Stability against breakup of a biexciton with hole masses 10 and 1.5 and electron mass 1

Four point charges move in continuous three-dimensional space, with H = Σ pᵢ²/2mᵢ + Σᵢ<ⱼ qᵢqⱼ/rᵢⱼ and ħ = 1. Particles 1 to 4 have charges +1, +1, −1, −1 and masses 10, 1.5, 1, 1. E is the bottom of the spectrum, at zero total momentum, with identical particles symmetric in space. Labels such as 13 name groups of particles. Is there a bound state, and by how much?

All bounds are rounded outwards (lower ones down, upper ones up), with T and the required −V rounded up. Percentages come from the printed numbers and, except the first trial function's, are rounded down.

By the HVZ theorem the continuum starts at the lowest breakup into two fragments. A trial energy proves binding only against lower bounds on those. A fragment with no attraction counts as 0, and a pair with attraction −g/r and ν = 1/mᵢ + 1/mⱼ has −g²/(2ν). Triples are bounded below by a verified local energy (Barta) or by their pairs. Upper bounds come from Gaussians or from their own breakups. Rounded outwards:
13, 14: g = 1, ν = 1.1, energy [−0.45455, −0.45454]
23, 24: g = 1, ν = 5/3, energy −0.3
123, 124: [−0.45537, −0.45454], not shown to be below its pair 13
134: [−0.47997, −0.47748], at least 5.0% below its pair 13
234: [−0.31559, −0.31367], at least 4.5% below its pair 23

The breakups, up to symmetry, are:
fragments | their charges | energy
13 + 24 | 0, 0 | [−0.75455, −0.75454]
134 + 2 | −1, +1 | [−0.47997, −0.47748]
123 + 4 | +1, −1 | [−0.45537, −0.45454]
234 + 1 | −1, +1 | [−0.31559, −0.31367]
12 + 34 | +2, −2 | 0
The lowest is 13 + 24.

A first trial function is exp(−Σ aᵢⱼrᵢⱼ²), with a₁₃ = a₁₄ = 0.10, a₂₃ = a₂₄ = 0.041 and the rest zero. Its kinetic energy is (3/2)Σaν ≈ (3/2)(2 × 0.10 × 1.1 + 2 × 0.041 × 5/3) ≈ 0.535. Each ⟨1/r⟩ is √(8/(πΩ)), where Ω is the pair's resistance in a network of conductances aᵢⱼ: Ω₁₂ = 17.20, Ω₁₃ = Ω₁₄ = 8.546, Ω₂₃ = Ω₂₄ = 15.74, Ω₃₄ = 14.18. The potential energy is 0.3848 − 2 × 0.5459 − 2 × 0.4022 + 0.4238 ≈ −1.088. The total, about −0.553, is 27% short of −0.75455.

Sums of such Gaussians, symmetrized and with every aᵢⱼ locally optimized as a random search adds terms, under a growing cap on their widths, give in ball arithmetic the upper bounds U. Margins are relative, and rounded down.
Gaussians | U | margin below −0.75455 | seconds
1 | −0.647 | −14.3% | 0.01
3 | −0.741 | −1.80% | 0.05
8 | −0.776 | 2.84% | 0.2
20 | −0.78813 | 4.45% | 0.8
60 | −0.79042 | 4.75% | 2.5
200 | −0.79061 | 4.77% | 11

U first passes −0.75455 with eight Gaussians. The system is bound, by at least 0.0360. A separate splitting of H into triples gives E ≥ −0.9113, so the binding energy is at most 0.157.

In the last trial state (⟨1/r⟩ is rounded so as to raise the energy, and ⟨r⟩ is uncertified):
pairs | qᵢqⱼ | ⟨1/r⟩ | ⟨r⟩ | ⟨r⟩ of the pair alone
12 | +1 | 0.36342 | 3.47 | –
13, 14 | −1 | 0.66999 | 2.47 | 1.65
23, 24 | −1 | 0.48083 | 3.12 | 2.50
34 | +1 | 0.35702 | 3.69 | –
Its potential energy is thus V ≤ −1.5812, and its kinetic energy is found to be T ≤ 0.48273/m₁ + 0.20014/m₂ + 0.30447/m₃ + 0.30447/m₄. For other masses the same state, best dilated, gives E ≤ −V²/(4T). That proves binding if it's below each breakup whose fragments don't have opposite charges, since a 1/r tail binds any that do. For example:
change | T | E ≤ | those breakups ≥ | verdict
m₁ × 0.8 | 0.80271 | −0.7786 | −0.7445 (13 + 24) | bound
m₁ × 1.25 | 0.78099 | −0.8003 | −0.7630 (13 + 24) | bound
m₂ × 0.8 | 0.82400 | −0.7585 | −0.7273 (13 + 24) | bound
m₂ × 1.25 | 0.76396 | −0.8181 | −0.7807 (13 + 24) | bound
m₃ × 0.8 | 0.86676 | −0.7211 | −0.7155 (14 + 23) | bound
m₃ × 1.25 | 0.72975 | −0.8565 | −0.8556 (13 + 24) | bound
m₃ and m₄ × 0.8 | 0.94288 | −0.6629 | −0.6313 (13 + 24) | bound
m₃ and m₄ × 1.25 | 0.66886 | −0.9344 | −0.8965 (13 + 24) | bound
At the original masses it's enough that −V ≥ 1.5448 > √(4 × 0.79064 × 0.75455). The repulsions add up to at most 0.7205 and can only raise thresholds, so they could all be 5.0% stronger.

Suppose that only one level of the trial state's symmetry lay below ρ = −0.75455, which isn't proved. With the state's variance of 0.0102 and ρ − U ≥ 0.0360, Temple's inequality would give E ≥ −0.7906183 − 0.0102/0.0360 ≥ −1.074, no better than −0.9113. A further calculation, which weights the residual by the inverse kinetic energy (Lehmann and Goerisch), would give −0.791014. Without the hypothesis, this shows only that some level lies between that value and ρ.